Pairing of 26 active electrons in levels of a periodic 4×6 tight-binding lattice: quasi-spin bounds

The model keeps six levels at ε = 0, 1, 2, 3, 4, 5 (in model units), with room for Ω = 1, 2, 2, 6, 2, 6 time-reversed pairs. All 26 electrons are paired (seniority 0). With p_j pairs in level j, and S₊ = Σ S_j₊ creating a pair in any state,
H = 2 p₂ + 4 p₃ + 6 p₄ + 8 p₅ + 10 p₆ − G S₊S₋, G = 0.25.
Bound the lowest energy E in this sector.

Bounds are rounded outwards (lower ones down, upper ones up), and the terms that go into them to the safe side. Gaps come from the printed numbers, unless stated otherwise.

The levels are quasi-spins 1/2, 1, 1, 3, 1, 3, with S_j₊S_j₋ = p_j(Ω_j − p_j + 1). The Fermi sea p = (1, 2, 2, 6, 2, 0) gives E ≤ 64 − 0.25·(1·1 + 2·1 + 2·1 + 6·1 + 2·1) = 60.75. The total quasi-spin is ≤ 19/2, so its Casimir gives S₊S₋ ≤ 13·7 = 91 and E ≥ 64 − 0.25·91 = 41.25. The state φ that attains 91 fills each level to 13/19, and has energy (13/19)·124 − 22.75 ≤ 62.10.

Pair vibrations (RPA). Close the lowest five levels, with 13 pairs and energy 64. Let b = S_j₋/√Ω_j above and S_j₊/√Ω_j below. Then b†b is at most the number of excitations and [b, b†] ≤ 1, so Bogoliubov's sum of squares for true bosons, if stable, still bounds H from below. Give the bosons the coupling 0.095, and bound the other 0.155 of G by the Casimir. The modes solve
1/z + 2/(z − 2) + 2/(z − 4) + 6/(z − 6) + 2/(z − 8) + 6/(10 − z) = 1/0.095.
At z = 8.706 the left side is at most 0.1149 + 0.2983 + 0.4250 + 2.2173 + 2.8329 + 4.6368 < 1/0.095, so this chemical potential is stable, and the roots below that are ≤ 0.079, 2.163, 4.165, 6.674 and 8.706. Their shifts from the closed levels give the zero-point energy, so E ≥ 64 − (0.079 − 0) − (2.163 − 2) − (4.165 − 4) − (6.674 − 6) − (8.706 − 8) − 0.155·91 ≥ 48.10.

Cauchy–Schwarz. Here the hole ordering S₊S₋ = S₋S₊ + 7 does better. With weights w = 0.025, 0.062, 0.083, 0.277, 0.16, 0.393 of sum 1, S₋S₊ ≤ Σ S_j₋S_j₊/w_j, so H ≥ Σ f_j(p_j) − 1.75 with convex f_j:
f₁ = −(0.25/0.025)(p + 1)(1 − p), increments 10.00
f₂ = 2 p − (0.25/0.062)(p + 1)(2 − p), increments 2.00, 10.06
f₃ = 4 p − (0.25/0.083)(p + 1)(2 − p), increments 4.00, 10.02
f₄ = 6 p − (0.25/0.277)(p + 1)(6 − p), increments 2.39, 4.19, 6.00, 7.81, 9.61, 11.42
f₅ = 8 p − (0.25/0.16)(p + 1)(2 − p), increments 8.00, 11.13
f₆ = 10 p − (0.25/0.393)(p + 1)(6 − p), increments 7.46, 8.73, 10.00, 11.27, 12.54, 13.82
The 13 smallest increments end at 10.02 (next: 10.06) and give p = (1, 1, 2, 5, 1, 3), so E ≥ 0 − 6.065 + 8 + 24.584 + 4.875 + 22.366 − 1.75 ≥ 52.01.

Two-level pieces. Write H as a sum of five pieces, each with one step of the spectrum and a share of G, so that E is at least the sum of their minima. With q pairs above level k, a piece is tridiagonal in q, for two quasi-spins that Perron–Frobenius makes maximal.
k | piece | quasi-spins | q | lowest ≥
1 | 2 q − 0.0025 S₊S₋ | 1/2, 9 | 12 to 13 | 23.787
2 | 2 q − 0.0025 S₊S₋ | 3/2, 8 | 10 to 13 | 19.816
3 | 2 q − 0.0375 S₊S₋ | 5/2, 7 | 8 to 13 | 13.524
4 | 2 q − 0.105 S₊S₋ | 11/2, 4 | 2 to 8 | −0.781
5 | 2 q − 0.1025 S₊S₋ | 13/2, 3 | 0 to 6 | −3.273
Piece 1 has diagonal (23.7875, 25.805) and off-diagonal −0.0025·(√78). Shifted by −23.787, its pivots are 0.000500, 1.0 > 0.
Piece 2 has diagonal (19.8175, 21.825, 23.8425, 25.87) and off-diagonal −0.0025·(√198, √240, √156). Shifted by −19.816, its pivots are 0.00150, 1.18, 4.03, 6.1 > 0.
Piece 3 has diagonal (13.7125, 15.675, 17.7875, 20.05, 22.4625, 25.025) and off-diagonal −0.0375·(√270, 20, √396, √288, √130). Shifted by −13.524, its pivots are 0.189, 0.137, 0.150, 2.81, 8.79, 11 > 0.
Summing all five, E ≥ 53.07.

Barta. No off-diagonal element of H is positive, so E is at least the least local energy Hψ/ψ of any ψ > 0. With the amplitude Π x_j^p_j on each placement of the 13 pairs, Hψ/ψ = Σ 2ε_j p_j − G[13 + (Σ p_j/x_j)(Σ (Ω_j − p_j) x_j)]. For x = 1, 0.861, 0.696, 0.525, 0.392, 0.215, the five lowest of the 189 fillings p and the highest are
(1, 2, 2, 2, 0, 6): 84 − 0.25·(13 + 37.913·2.884) ≥ 53.41
(1, 0, 0, 4, 2, 6): 100 − 0.25·(13 + 41.629·4.164) ≥ 53.41
(1, 2, 0, 4, 0, 6): 88 − 0.25·(13 + 38.849·3.226) ≥ 53.41
(1, 2, 2, 6, 2, 0): 64 − 0.25·(13 + 22.728·1.29) ≥ 53.42
(0, 0, 0, 5, 2, 6): 106 − 0.25·(13 + 42.533·4.639) ≥ 53.42
(0, 0, 2, 6, 2, 3): 90 − 0.25·(13 + 33.358·3.367) ≥ 58.67
So E ≥ 53.41.

The projected BCS state (S₁₊ + 0.81 S₂₊ + 0.62 S₃₊ + 0.44 S₄₊ + 0.27 S₅₊ + 0.16 S₆₊)¹³|0⟩/13! has a squared norm of about 8.12×10⁻⁷, the t¹³ coefficient of (1 + t) (1 + 0.6561 t)² (1 + 0.3844 t)² (1 + 0.1936 t)⁶ (1 + 0.0729 t)² (1 + 0.0256 t)⁶. It has ⟨p⟩ ≈ 0.963, 1.89, 1.81, 4.97, 1.26, 2.11 and, from unrounded values, Σ 2ε_j⟨p_j⟩ ≤ 71.9973 and ⟨S₊S₋⟩ ≥ 67.8359, so E ≤ 71.9973 − 0.25·67.8359 ≤ 55.039. Barta's least and greatest local energies Hψ/ψ for a converged ψ > 0 (189 components, 30 ms) give 55.020 ≤ E ≤ 55.021, with ⟨p⟩ ≈ 0.963, 1.89, 1.81, 4.96, 1.28, 2.10. That upper bound is a gain of 5.729 on the sea, of which this projected state misses 0.31%.

The column G = 0.25 gives the gap from each lower bound above to 55.021, as a share of that gain. The other two use their own gains, and retuned, unrounded bounds.
method | G = 0.0625 | G = 0.25 | G = 1 | time
Casimir | 4547% | 240% | 32% | <1 ms
bosons | 10% | 121% | 20% | 0.2 s
Cauchy–Schwarz | 1.5% | 53% | 31% | 90 ms
two-level pieces | 220% | 34% | 2.1% | 0.1 s
Barta | 346% | 28% | 1.0% | 40 ms